Four polarized electrons on a sphere around a monopole

Four polarized electrons move on a continuous sphere of radius R = 1 bohr, pierced evenly by eight flux quanta (all Landau levels, no Zeeman term). In units of R and ħ²/mR², and with kinetic momenta π, H = Σ½πᵢ² + ΣV over six pairs, with V = 1/r along the chord r. E is the lowest level with L = 8.

Bounds are rounded outwards (lower ones down, upper ones up). Gaps come from the printed numbers.

Shells l = 4, 5, 6, 7, … have energies 2, 7, 13, 20, … This symmetry first occurs in the configuration (4)⁴, and has 1, 7, 14, 7, 10, 30, 8, … multiplets at kinetic energies 8, 13, 18, 19, 23, 24, 26, … So r ≤ 2 gives E ≥ 8 + 6 × 0.5 = 11.

In Legendre polynomials 1/r = ΣPₖ and r = 4/3 − (4/5)P₁ − (4/21)P₂ − (4/45)P₃ − (4/77)P₄ − … By exchange symmetry and angular momentum J, that state and the first of some other symmetries have these numbers of pairs.
pair | J | ⟨1/r⟩ = ⟨P₀⟩ + ⟨P₁⟩ + … | ⟨r⟩ | L = 8 | L = 7 | L = 5 | L = 3
(4)², antisymmetric | 1 | 1 − 19/25 + 119/275 − 49/275 + 7/143 + … = 228/425 | 3024/1615 | 19/30 | 1/10 | 8/15 | 5/6
(4)², antisymmetric | 3 | 1 − 14/25 + 334/3025 + 191/3025 − 73/1573 + … ≈ 0.57654 | 1.7568 | 364/495 | 628/495 | 322/165 | 47/33
(4)², antisymmetric | 5 | 1 − 1/5 − 133/605 + 49/605 + 581/20449 + … ≈ 0.67882 | 1.5269 | 337/234 | 529/234 | 47/39 | 13/6
(4)², antisymmetric | 7 | 1 + 8/25 − 392/3025 − 392/3025 − 784/20449 + … ≈ 1.0171 | 1.1157 | 1369/429 | 339/143 | 991/429 | 52/33
For L = 8, first order is 8 + 1 × (0.3398 + 0.4240 + 0.9776 + 3.2457), so E ≤ 12.988. Bazley's V ≥ Π(ΠV⁻¹Π)⁻¹Π, with Π projecting on this configuration, puts 1/⟨r⟩ for ⟨1/r⟩, giving 8 + 1 × (0.3382 + 0.4186 + 0.9432 + 2.8602) ≈ 12.560. The untouched levels start at 13, so E ≥ 12.560.

Projecting V + c on all products under a kinetic cut leaves the others above cut − 6c. For example 1/(V + 4.3) ≈ 0.193 − 0.0270P₁ − 0.0202P₂ − 0.0158P₃ − … Against Rayleigh–Ritz there, relative to the Coulomb shift 4.92:
cut | multiplets | c | lower | upper | gap | time
18 | 8 | 0.8 | 12.824 | 12.934 | 2.2% | 30 ms
24 | 39 | 1.8 | 12.880 | 12.922 | 0.85% | 90 ms
31 | 132 | 3 | 12.900 | 12.918 | 0.37% | 0.35 s
39 | 294 | 4.3 | 12.9064 | 12.9159 | 0.19% | 1.7 s
At the last cut c = 0 would give 12.8922. Altogether 12.9064 ≤ E ≤ 12.9159. In the trial state's main configurations, the projected (and trial) state has weight 0.989 (0.989) in (4)⁴ and 0.010 (0.010) in (4)³(5), and its pairs average P₁ ≈ −0.053 (−0.054), P₂ ≈ −0.069 (−0.069) and P₃ ≈ −0.062 (−0.062).

The same method encloses those other symmetries' lowest levels.
symmetry | first in | first order | lowest level | against E
L = 7 | (4)⁴ | 8 + 1 × (0.0536 + 0.7314 + 1.5346 + 2.4112) ≈ 12.731 | [12.664, 12.678] | 0.2284 to 0.2519 below
L = 5 | (4)⁴ | 8 + 1 × (0.2861 + 1.1251 + 0.8181 + 2.3495) ≈ 12.579 | [12.514, 12.530] | 0.3764 to 0.4019 below
L = 3 | (4)⁴ | 8 + 1 × (0.4471 + 0.8211 + 1.4708 + 1.6027) ≈ 12.342 | [12.307, 12.320] | 0.5864 to 0.6089 below